A Landau-level droplet of eight bosons at L = 36 with Gaussian repulsion: bounds from smaller clusters

Eight bosons in the plane are restricted to one Landau level, with orbitals of angular momentum 0, 1, 2, … and total angular momentum L = 36, which leaves 5,812 states. A pair of relative angular momentum m (even) has the energy V_m = (1/2)^m, as for a Gaussian potential in the lowest level. Bound the least interaction energy E.

Bounds are rounded outwards (lower ones down, upper ones up), the certificate's constant down, and the first term of each S(x) up. Gaps come from the printed numbers.

The energy is Σ V_m n_m, where n_m ≥ 0 is the mean number of pairs with that m, so conditions on the n_m bound it from below. The m of the 28 pairs sum to 8/2 times the part of L that isn't in the centre of mass, so Σ m n_m ≤ 8·36/2 = 144, a mean m ≤ 36/7. The optimum, on the convex hull of V_m, is n₄ = 12 and n₆ = 16, with V₄ = 1/16 and V₆ = 1/64, so E ≥ 12·(1/16) + 16·(1/64) → 1.00.

The guiding-centre structure factor at wave number √x is a mean square. Averaged over directions, that says S(x) = 4 exp(x/2) + Σ n_m L_m(x) ≥ 0, with Laguerre's L_m. With the first term rounded up, that optimum has S(0.7) ≈ 5.68 + 12·(−0.549) + 16·(−0.527) ≈ −9.3. Imposing it at 19 points up to x = 5 gives 3.66, at n₀ ≈ 0.0215, n₂ ≈ 14.08, n₆ ≈ 7.98, n₁₀ ≈ 1.54 and n₁₂ ≈ 4.38 (rounded afterwards). The rounded certificate is V_m ≥ 0.4723 − 0.0434 m + 0.434 L_m(0.7) + 0.0345 L_m(0.8) + 0.0587 L_m(2) for m = 0, 2, …, 36, so E ≥ 28·0.4723 − 0.0434·144 − 0.434·5.68 − 0.0345·5.97 − 0.0587·10.88 ≥ 3.66.

Clusters give another bound. Let e_k(M) be the least energy of k particles with angular momentum M. Any k of the eight have the same energy per pair as the whole, and a mean internal M ≤ 36(k − 1)/7, so the lower convex hull of e_k over all M ≤ 36 bounds that energy. Only M near the mean are listed, but the hull also takes in the others, bounded by diagonalization or by the hull for k − 1.
k = 3, mean M ≤ 72/7: for M = 6 to 15, e₃ ≥ 0.5093, 0.5093, 0.4545, 0.2174, 0.2174, 0.2174, 0.0867, 0.0867, 0.0867, 0.0359. The hull rests on M = 9 and 12, so E ≥ (28/3)·[(4/7)·0.2174 + (3/7)·0.0867] ≥ 1.50.
k = 4, mean M ≤ 108/7: for M = 11 to 20, e₄ ≥ 1.3657, 0.7952, 0.7952, 0.7543, 0.6461, 0.4483, 0.4483, 0.425, 0.425, 0.244. The hull rests on M = 12 and 16, so E ≥ (28/6)·[(1/7)·0.7952 + (6/7)·0.4483] ≥ 2.32.
k = 5, mean M ≤ 144/7: for M = 16 to 25, e₅ ≥ 1.891, 1.864, 1.753, 1.6504, 1.1015, 1.1015, 1.067, 0.9872, 0.8513, 0.7389. The hull rests on M = 20 and 25, so E ≥ (28/10)·[(31/35)·1.1015 + (4/35)·0.7389] ≥ 2.96.

From above, the best single configuration, in the orbitals 0² 6⁶ (exponents are occupations), has n₀, n₂, …, n₁₄ ≈ 4.76, 7.47, 7.16, 1.84, 1.54, 1.85, 3.38, 0 and, from all its unrounded n_m, E ≤ 7.12. Diagonalization gives 2.09, 8.69, 6.50, 2.99, 2.42, 2.27, 1.65, 0.84 and E ≤ 4.73.
bound | largest matrix | E ≥ | gap/4.73 | time
pairs | 1 | 1.00 | 79% | –
pairs and S(x) | 1 | 3.66 | 23% | 9 ms
k = 3 | 27 | 1.50 | 68% | 10 ms
k = 4 | 108 | 2.32 | 51% | 20 ms
k = 5 | 1014 | 2.96 | 37% | 1 s

For L = 33 to 38, the best of these methods, rerun at each L, put E in [4.18, 5.39], [4.01, 5.22], [3.84, 4.86], [3.66, 4.73], [3.50, 4.72], [3.33, 4.37].